The transverse-field Ising model on a 6-site fragment of the face-centred cubic lattice, at Γ = 1

With Pauli matrices on 6 sites, H = C − Γ Σ Xᵢ and C = Σ J ZᵢZⱼ over 9 bonds:
J = −1 on 1–2, 1–4, 1–5, 2–4, 2–5, 3–4, 3–6, 4–5, 4–6
Bound the lowest energy E₀.

Bounds are rounded outwards (lower ones down, upper ones up), and the values g(b) are rounded down before they are summed. Errors come from the printed bounds.

C is least, −9, in 2 configurations, such as all up. So −9 − 6×1 = −15 ≤ E₀ ≤ −9. Give each site half of its bonds' energy, of size at most ½Σ|J|. Xᵢ anticommutes with that, so E₀ ≥ −2×√(1² + 1²) − 3×√(1² + 1.5²) − √(1² + 2.5²) ≥ −10.930.

No off-diagonal element is positive, so E₀ ≥ min Hψ/ψ over configurations, for any ψ > 0 (Barta). Take ψ = r^(C/2) with r = 0.662. If flipping site i raises C by 2bᵢ, then Hψ/ψ = Σ g(bᵢ) with g(b) = −b/2 − 0.662ᵇ, which is at least −2.628 at b = 5, −1.791 at 3, −1.439 at 2, −1.162 at 1, −1 at 0, −1.011 at −1, −1.282 at −2, −1.947 at −3, −5.366 at −5. The worst configuration at each value of C:
C | configurations | down spins of the worst | Hψ/ψ
−9 | 2 | {} | g(5) + 3g(3) + 2g(2) ≥ −10.879
−5 | 6 | {3} | 4g(3) + g(0) + g(−2) ≥ −9.446
−3 | 8 | {1} | g(3) + 2g(2) + 2g(1) + g(−3) ≥ −8.94
−1 | 6 | {1,2} | 2g(2) + g(1) + 3g(−1) ≥ −7.073
1 | 24 | {4} | 3g(1) + 2g(0) + g(−5) ≥ −10.852
3 | 18 | {1,4} | 2g(0) + 3g(−1) + g(−3) ≥ −6.98
So Barta's bound is E₀ ≥ −10.879.

The eigenvector certifies −10.12948 ≤ E₀ ≤ −10.12947. It has mean X ≈ 0.39, and weight ≈ 0.78 on the 2 minima of C. Optimized Barta and Rayleigh bounds, with sizes counted after symmetry, and errors from that upper end relative to the 1.12947 that it gains below −9:
  log ψ ∝ C (1 parameter): −10.872 (66%) and −9.973 (14%)
  a weight per bond (4 parameters): −10.348 (19%) and −10.034 (8.5%)
  + ZᵢZⱼ at distance 2 (5 parameters): −10.239 (9.7%) and −10.097 (2.9%)
  + any function of each bᵢ (9 parameters): −10.1334 (0.35%) and −10.12933 (0.012%)
Minimizing ⟨H⟩ subject only to ⟨O†O⟩ ≥ 0 needs no enumeration. It gives −10.322 (17%; 18 moments) with O spanned by 1 and single Paulis, −10.322 (17%; 31 moments) with bond ZZ too and −10.1365 (0.62%; 99 moments) with all bond strings.

The two simple lower bounds at other fields, each retuned:
Γ | anticommutation ≥ | r | Barta ≥ | E₀ ≤
0.25 | −9.14 | 0.49 | −9.22 | −9.06
3 | −20.30 | 0.839 | −19.79 | −19.02
10 | −60.75 | 0.9495 | −60.45 | −60.24